Order of two Bloch levels at K in a hexagonal lattice with space group P6₃mc

A particle in the infinite continuum has H = −∇² + V, with

V = 0.6 C₁ + 0.4 C₂ + 0.6 C₃
C₁ = [sin x − sin y − sin(x − y)] sin z
C₂ = [sin x − sin y − sin(x − y)] cos z
C₃ = cos 2z

The coordinates are the phases bᵢ·r of the cell's reciprocal basis, so ∇² = ∂x² + ∂x∂y + ∂y² + 0.5∂z², with energies in units of ħ²b₁²/2m. Reciprocal vectors G = (h, j, l) have integer entries, and |G|² = h² + hj + j² + 0.5l².

At Bloch vectors ±k, with k = (1/3, 1/3, 0), sector A is even under (x, y, z) → (−x, −x + y, z + π), and odd under (−y, −x, z). Sector B is even under (x, x − y, z), and odd under (−x, −x + y, z + π). Bound their lowest levels, E_A and E_B, and Δ = E_B − E_A.

Bounds are rounded outwards (lower ones down, upper ones up), and each term in a sum's upper bound is rounded up. Percentages and bounds on Δ come from the printed numbers.

Term by term V ≥ −(0.6×3 + 0.4×3 + 0.6×1) = −3.6, and subdividing the cell proves V ≥ v = −2.3.

Sector A has symmetrized waves of kinetic energy 1/3, 4/3, 7/3, …, of which four are needed.

function | kinetic energy t | mean square
f₁ = sin(2x/3 − y/3) − sin(x/3 − 2y/3) − sin(x/3 + y/3) | 1/3 | 3/2
f₂ = [sin(2x/3 − y/3) − sin(x/3 − 2y/3) − sin(x/3 + y/3)] cos 2z | 7/3 | 3/4
f₃ = [cos(5x/3 − 4y/3) − cos(5x/3 − y/3) − cos(4x/3 − 5y/3) + cos(4x/3 + y/3) + cos(x/3 − 5y/3) − cos(x/3 + 4y/3)] cos z | 17/6 | 3/2
f₄ = [cos(5x/3 − 4y/3) − cos(5x/3 − y/3) − cos(4x/3 − 5y/3) + cos(4x/3 + y/3) + cos(x/3 − 5y/3) − cos(x/3 + 4y/3)] sin z | 17/6 | 3/2

C₁f₁ = (1/2) f₄
C₂f₁ = (1/2) f₃
C₃f₁ = f₂
Vf₁ = 0.6 f₂ + 0.2 f₃ + 0.3 f₄

So f₁ has energy θ = 1/3, and squared couplings (after normalization) w₂ = 0.6²/2 = 0.18, w₃ = 0.2² = 0.04 and w₄ = 0.3² = 0.09. W = V − v is nonnegative with mean 2.3 in f₁, so Cauchy–Schwarz gives W ≥ |Wf₁⟩⟨Wf₁|/⟨f₁, Wf₁⟩ (Aronszajn). This rank-one term lifts the lowest level of −∇² + v from −59/30 to at least E, for any E between that and the next level, −29/30, at which Σ w/(t + v − E) ≤ 2.3²/(E + 59/30) − 2.3. At E = −0.97 the left side is 0.18/(301/300) + 0.13/(451/300) ≤ 0.180 + 0.087 = 0.267 and the right is at least 3.007, so E_A ≥ −0.97. V averages 0 in f₂, so f₁ + u f₂ has energy (1/3 + 0.6 u + (7/6) u²)/(1 + 0.5 u²), and u = −0.29 gives E_A ≤ 0.25.

Sector B starts at t = 1/3, 5/6, 5/6, …, of which 14 are needed.

function | t | mean square
g₁ = sin(2x/3 − y/3) + sin(x/3 + y/3) | 1/3 | 1
g₂ = cos(2x/3 − y/3) cos z + cos(x/3 + y/3) cos z | 5/6 | 1/2
g₃ = cos(2x/3 − y/3) sin z + cos(x/3 + y/3) sin z | 5/6 | 1/2
g₄ = cos(x/3 − 2y/3) cos z | 5/6 | 1/4
g₅ = cos(x/3 − 2y/3) sin z | 5/6 | 1/4
g₆ = cos(4x/3 − 2y/3) cos z + cos(2x/3 + 2y/3) cos z | 11/6 | 1/2
g₇ = cos(4x/3 − 2y/3) sin z + cos(2x/3 + 2y/3) sin z | 11/6 | 1/2
g₈ = cos(2x/3 − 4y/3) cos z | 11/6 | 1/4
g₉ = cos(2x/3 − 4y/3) sin z | 11/6 | 1/4
g₁₀ = sin(2x/3 − y/3) cos 2z + sin(x/3 + y/3) cos 2z | 7/3 | 1/2
g₁₁ = cos(5x/3 − y/3) cos z + cos(4x/3 + y/3) cos z | 17/6 | 1/2
g₁₂ = cos(5x/3 − y/3) sin z + cos(4x/3 + y/3) sin z | 17/6 | 1/2
g₁₃ = cos(5x/3 − 4y/3) cos z + cos(x/3 + 4y/3) cos z | 17/6 | 1/2
g₁₄ = cos(5x/3 − 4y/3) sin z + cos(x/3 + 4y/3) sin z | 17/6 | 1/2

C₁g₁ = (1/2) g₃ − g₅ + (1/2) g₇ − g₉ − (1/2) g₁₂ + (1/2) g₁₄
C₂g₁ = (1/2) g₂ − g₄ + (1/2) g₆ − g₈ − (1/2) g₁₁ + (1/2) g₁₃
C₃g₁ = g₁₀
Vg₁ = 0.2 g₂ + 0.3 g₃ − 0.4 g₄ − 0.6 g₅ + 0.2 g₆ + 0.3 g₇ − 0.4 g₈ − 0.6 g₉ + 0.6 g₁₀ − 0.2 g₁₁ − 0.3 g₁₂ + 0.2 g₁₃ + 0.3 g₁₄

Here θ = 1/3, and w₂ = 0.2²/2 = 0.02, w₃ = 0.3²/2 = 0.045, w₄ = 0.4²/4 = 0.04, w₅ = 0.6²/4 = 0.09, w₆ = 0.2²/2 = 0.02, w₇ = 0.3²/2 = 0.045, w₈ = 0.4²/4 = 0.04, w₉ = 0.6²/4 = 0.09, w₁₀ = 0.6²/2 = 0.18, w₁₁ = 0.2²/2 = 0.02, w₁₂ = 0.3²/2 = 0.045, w₁₃ = 0.2²/2 = 0.02 and w₁₄ = 0.3²/2 = 0.045. Now W has mean 2.3, and E = −1.49 lies between −59/30 and −22/15. The sum is 0.195/(7/300) + 0.195/(307/300) + 0.18/(457/300) + 0.13/(607/300) ≤ 8.358 + 0.191 + 0.119 + 0.065 = 8.733, against 2.3²/(143/300) − 2.3 ≥ 8.797, so E_B ≥ −1.49. V averages −0.3 in g₅, so g₁ + u g₅ has energy (1/3 − 0.3 u + (2/15) u²)/(1 + 0.25 u²), and u = 1.4 gives E_B ≤ 0.12.

So far −1.74 ≤ Δ ≤ 1.09, which leaves the order open. Now let P project on a sector's n functions of least kinetic energy, listed above or not. Ritz's upper bound ignores the rest. Schur's lower bound keeps the couplings to them, but lowers V to −2.3 among them. Aronszajn's lowers W = V + 2.3 ≥ 0 to WP(PWP)⁻¹PW, and also bounds the second level, which Temple's inequality needs.

sector | n | Ritz (upper) | Schur | Aronszajn | Temple | (upper − best lower)/splitting | time
A | 1 | 0.34 | −0.97 | −0.97 | no bound | 262% | 4 ms
A | 5 | 0.25 | −0.08 | −0.01 | −0.30 | 52% | 4 ms
A | 12 | 0.1836 | 0.1773 | 0.1777 | 0.1557 | 1.2% | 4 ms
A | 29 | 0.179430 | 0.179368 | 0.179371 | 0.178888 | 0.012% | 6 ms
A | 69 | 0.17938105 | 0.17938052 | 0.17938052 | 0.17937210 | 0.00011% | 12 ms
B | 1 | 0.34 | −1.60 | −1.49 | no bound | 366% | 4 ms
B | 5 | 0.02 | −1.13 | −1.01 | no bound | 206% | 4 ms
B | 15 | −0.22 | −0.45 | −0.41 | −0.84 | 38% | 5 ms
B | 42 | −0.312 | −0.324 | −0.323 | −0.381 | 2.2% | 13 ms
B | 93 | −0.31985 | −0.32037 | −0.32034 | −0.32536 | 0.098% | 30 ms
B | 211 | −0.3202580 | −0.3202601 | −0.3202601 | −0.3203026 | 0.00042% | 90 ms

Hence −0.49964115 ≤ Δ ≤ −0.49963852, and B is lower. Among all the levels at this k (uncertified), E_A is band 3 and E_B is shared by bands 1 and 2.

First-order perturbation theory gives Δ = 0, missing the splitting. Second order gives 1/3 − 0.18/2 − 0.13/2.5 ≈ 0.1913 for A, which is provably too high, by about 2.4% of |Δ|. For B it gives 1/3 − 0.195/0.5 − 0.195/1.5 − 0.18/2 − 0.13/2.5 ≈ −0.3287, which is provably too low, by about 1.7% of |Δ|.

Against E_B ≈ −0.3203, at n = 15 the Ritz value, −0.2249, is 0.0954 too high and the Schur bound, −0.4434, is 0.1231 too low. The omitted part of the state has mean kinetic energy 3.5 and mean potential −0.7 (uncertified), where the bound assumes −2.3. Giving every omitted function the least of their kinetic energies, 17/6, makes the Schur bound −0.5426, which multiplies its error by 1.8. Using the floor −3.6 instead makes the Schur bound −1.0148, which multiplies its error by 5.6.